The Neumann gap of a polyomino of 25 squares

· A · · · · · ·
· B C D E F G H
· I J K L M N ·
· O P · Q R S ·
T U V · W X Y ·

With ∂ψ/∂n = 0 on the boundary of these 25 unit squares, the continuum −∇² has λ₁ = 0. Bound λ₂. Where is its eigenfunction steepest?

Bounds are rounded outwards (lower ones down, upper ones up). Widths come from the printed bounds.

Let m be the mean of ψ on a square. Over adjacent pairs, Σ(m − m′)² ≤ ∫|∇ψ|², and the variance within the squares is at most ∫|∇ψ|²/π². Adding the variances between and within them gives 1/λ₂ ≤ 1/a + 1/π², where a is the gap of the squares' graph Laplacian.

Dropping BI, CJ, DK, FM, GN, OP, QR, RS, UV, WX and XY leaves a tree. Join every pair of squares by its path. By Cauchy–Schwarz, 25/a is at most the largest total length of the paths through one link.

link | smaller side | sizes | each side's summed distances to it | total length
KL | IJKOPTUV | 8, 17 | 20, 42 | 8×17 + 17×20 + 8×42 = 812
EL | ABCDEFGH | 8, 17 | 16, 46 | 8×17 + 17×16 + 8×46 = 776
JK | IJOPTUV | 7, 18 | 13, 59 | 7×18 + 18×13 + 7×59 = 773
LM | MNRSXY | 6, 19 | 9, 55 | 6×19 + 19×9 + 6×55 = 615
IJ | IOTU | 4, 21 | 6, 80 | 4×21 + 21×6 + 4×80 = 530
DE | ABCD | 4, 21 | 6, 69 | 4×21 + 21×6 + 4×69 = 486
IO | OTU | 3, 22 | 3, 101 | 3×22 + 22×3 + 3×101 = 435
CD | ABC | 3, 22 | 3, 90 | 3×22 + 22×3 + 3×90 = 402
MN | NSY | 3, 22 | 3, 77 | 3×22 + 22×3 + 3×77 = 363
EF | FGH | 3, 22 | 3, 73 | 3×22 + 22×3 + 3×73 = 351
OU | TU | 2, 23 | 1, 123 | 2×23 + 23×1 + 2×123 = 315
BC | AB | 2, 23 | 1, 112 | 2×23 + 23×1 + 2×112 = 293
NS | SY | 2, 23 | 1, 99 | 2×23 + 23×1 + 2×99 = 267
FG | GH | 2, 23 | 1, 95 | 2×23 + 23×1 + 2×95 = 259
JP | PV | 2, 23 | 1, 87 | 2×23 + 23×1 + 2×87 = 243
MR | RX | 2, 23 | 1, 80 | 2×23 + 23×1 + 2×80 = 229
LQ | QW | 2, 23 | 1, 67 | 2×23 + 23×1 + 2×67 = 203
TU | T | 1, 24 | 0, 146 | 24 + 146 = 170
AB | A | 1, 24 | 0, 135 | 24 + 135 = 159
SY | Y | 1, 24 | 0, 122 | 24 + 122 = 146
GH | H | 1, 24 | 0, 118 | 24 + 118 = 142
PV | V | 1, 24 | 0, 110 | 24 + 110 = 134
RX | X | 1, 24 | 0, 103 | 24 + 103 = 127
QW | W | 1, 24 | 0, 90 | 24 + 90 = 114

So a ≥ 25/812 and λ₂ ≥ 0.0306. The full Laplacian has the diagonal (1, 3, 3, 3, 3, 3, 3, 1, 3, 4, 3, 4, 4, 3, 3, 3, 3, 4, 3, 1, 3, 2, 2, 3, 2). With 0.0983 taken off it, the pivots are 0.902, 1.79, 2.34, 2.48, 2.50, 2.50, 2.50, 0.502, 2.18, 2.63, 1.80, 2.54, 2.73, 1.48, 2.19, 1.41, 2.25, 2.52, 1.25, 0.902, 0.918, −1.70, 1.42, 1.43, 0.00031. Only V's is negative, so a > 0.0983 and λ₂ ≥ 0.0973. From above, try a bilinear ψ with these corner values:

  ·  15  15   ·   ·   ·   ·   ·   ·
  ·  15  13   6  −1  −8 −14 −16 −17
  ·  15  13   7  −2  −9 −14 −16 −17
  ·  18  16  11  −5 −12 −15 −16   ·
 24  22  20  19 −13 −14 −16 −17   ·
 24  23  22  21 −15 −16 −17 −17   ·

Summed from A to Y, ∫|∇ψ|² = (16 + 24 + 256 + 388 + 300 + 184 + 24 + 6 + 78 + 256 + 988 + 348 + 124 + 16 + 120 + 286 + 282 + 52 + 12 + 16 + 28 + 30 + 30 + 28 + 4)/6 = 1948/3, ∫ψ² = (7576 + 7068 + 3550 + 418 + 1050 + 4648 + 8112 + 9804 + 8688 + 5098 + 754 + 1938 + 5686 + 8380 + 13056 + 9940 + 4488 + 7336 + 9222 + 19468 + 17044 + 15144 + 7584 + 8944 + 10102)/36 = 97549/18 and ∫ψ = 1. Without its mean, ψ gives λ₂ ≤ 0.120. On triangles of diameter h, Crouzeix–Raviart elements with Liu's correction, and conforming linear ones, give these lower and upper bounds:

h | edges | lower | upper | width/upper | time
1 | 165 | 0.103 | 0.121 | 15% | 10 ms
1/2 | 630 | 0.1080 | 0.1146 | 5.8% | 30 ms
1/4 | 2460 | 0.1098 | 0.1125 | 2.4% | 60 ms
1/8 | 9720 | 0.11063 | 0.11164 | 0.90% | 0.5 s (also bounding λ₃ to λ₆)

As the last mesh also gives λ₃ ≥ 0.401, the level is simple. An accurate trial state spends these percentages of its kinetic energy in each square, uncertified:

 · <1  ·  ·  ·  ·  ·  ·
 ·  1  7 11  8  4  1 <1
 ·  2 10 21 11  3  1  ·
 ·  3  7  ·  5  2 <1  ·
<1  1  1  ·  1 <1 <1  ·

D, K and L take 43% of it, on 12% of the area.